Free energy of a spin-1/2 Heisenberg cluster on a sawtooth ring of 4 triangles

Quantum spins a, b, c, d, e, f, g, h of size 1/2 have H = ΣJ S·S′ = a·b + a·h + b·c + c·d + d·e + e·f + f·g + g·h − 2 (a·c + a·g + c·e + e·g). With ħ and Boltzmann's constant 1, bound F = −T ln Z at T = 2.

Bounds are rounded outwards (lower ones down, upper ones up), and the gaps between them come from the printed numbers.

There are 2⁸ = 256 states. With X = S(S + 1) = 3/4, the means mₙ of Hⁿ over them are m₁ = 0, m₂ = ΣJ²XX′/3 = (8×(3/4)² + 4×4×(3/4)²)/3 = 9/2 and, with four triangles, abc, agh, cde and efg, m₃ = (2/3)ΣΠ(JX) − ΣJ³XX′/6 = (2/3)(−4×27/32) − (−27/2)/6 = 0. Exact integer traces give the next ones as 813/16, −165/16, 49893/64, −63693/128.

Adding angular momenta, b·(a + c) ≥ −1, −2 c·(a + e) ≥ −1, −2 g·(a + e) ≥ −1, h·(a + g) ≥ −1, d·(c + e) ≥ −1 and f·(e + g) ≥ −1, so H ≥ −6. Likewise b·(a + c) ≤ 1/2, −2 c·(a + e) ≤ 2, −2 g·(a + e) ≤ 2, h·(a + g) ≤ 1/2, d·(c + e) ≤ 1/2 and f·(e + g) ≤ 1/2, so H ≤ 6.

Z/256 is the mean over the spectrum of φ(x) = exp(−(1/2)x), whose derivatives alternate in sign. A Gauss, Radau or Lobatto rule replaces the spectrum by a few weighted nodes with the same first K moments. It fixes none, one or both of those two ends as nodes, and the others are the roots of an orthogonal polynomial. By Hermite's remainder it overestimates Z if it has a node at −6, and otherwise underestimates it.
K = 2: Radau gives (1/9) φ(−6) + (8/9) φ(3/4) ≈ 2.2317 + 0.6109, so F ≥ −13.180.
   Radau gives (8/9) φ(−3/4) + (1/9) φ(6) ≈ 1.293 + 0.006, so F ≤ −11.613.
K = 3: Lobatto gives (1/16) φ(−6) + (7/8) φ(0) + (1/16) φ(6) ≈ 1.255 + 0.875 + 0.003, so F ≥ −12.606.
   Gauss, from the roots of 2x² − 9, gives 0.5000 φ(−3√2/2) + 0.5000 φ(3√2/2) ≈ 1.444 + 0.173, so F ≤ −12.051.
K = 4: Radau, from the roots of 504x² − 652x − 1779, gives (163/6759) φ(−6) + 0.6104 φ(−1.340) + 0.3655 φ(2.634) ≈ 0.4844 + 1.1929 + 0.0979, so F ≥ −12.239.
   Radau, from the roots of 504x² + 652x − 1779, gives 0.365513 φ(−2.63382) + 0.610371 φ(1.34017) + (163/6759) φ(6) ≈ 1.36405 + 0.31231 + 0.00120, so F ≤ −12.125.
K = 5: Lobatto, from the roots of 99624x² − 9240x − 351649, gives 0.01574 φ(−6) + 0.4944 φ(−1.833) + 0.4757 φ(1.926) + 0.01411 φ(6) ≈ 0.316 + 1.236 + 0.182 + 0.001, so F ≥ −12.193.
   Gauss, from the roots of 3912x³ + 1320x² − 44173x − 5940, gives 0.1810 φ(−3.468) + 0.60194 φ(−0.1341) + 0.21703 φ(3.264) ≈ 1.025 + 0.644 + 0.042, so F ≤ −12.164.
K = 6: Radau, from the roots of x³ − 1.1779x² − 9.3313x + 3.8305, gives 0.007404 φ(−6) + 0.27749 φ(−2.7392) + 0.5484 φ(0.3973) + 0.1667 φ(3.520) ≈ 0.1487 + 1.0916 + 0.4496 + 0.0287, so F ≥ −12.174.
   Radau, from the roots of x³ + 1.650x² − 9.594x − 6.152, gives 0.1335 φ(−3.764) + 0.5639 φ(−0.6017) + 0.2966 φ(2.716) + 0.006016 φ(6) ≈ 0.877 + 0.762 + 0.076 + 0.0003, so F ≤ −12.169.

Twenty traces took 0.03 s. Gaps are relative to −T ln 256 − F, which is 1.08 at the last row's midpoint.
K | F ≥ | F ≤ | gap
6 | −12.1734 | −12.1691 | 0.40%
7 | −12.17179 | −12.17101 | 0.072%
8 | −12.171253 | −12.171158 | 0.0088%
9 | −12.171220 | −12.171206 | 0.0013%
10 | −12.1712099 | −12.1712086 | 0.00012%
11 | −12.17120947 | −12.17120932 | 1.4×10⁻⁵%
For the lower bound at K = 6, the bond-by-bond floor −8 gives −12.1759, and the floor −5.39 from a certified diagonalization gives −12.1727.

The susceptibility has χT = tr M²e^(−H/T)/Z, with M = ΣSᶻ. The same rules bound that trace, on the spectrum weighted by M², and it is divided by the opposite bound on Z. The mean of M² over all states is ΣX/3 = 2, that of M²H is (2/9)ΣJXX′ = 0, and higher powers of H give 7, 15/8, 247/4, 905/32. With K = 12:
T | F ≥ | F ≤ | χT ≥ | χT ≤
8 | −44.642 | −44.641 | 1.983 | 1.984
4 | −22.738 | −22.737 | 1.935 | 1.936
2 | −12.172 | −12.171 | 1.751 | 1.752
1 | −7.511 | −7.510 | 1.236 | 1.237
1/2 | −5.870 | −5.864 | 0.54 | 0.57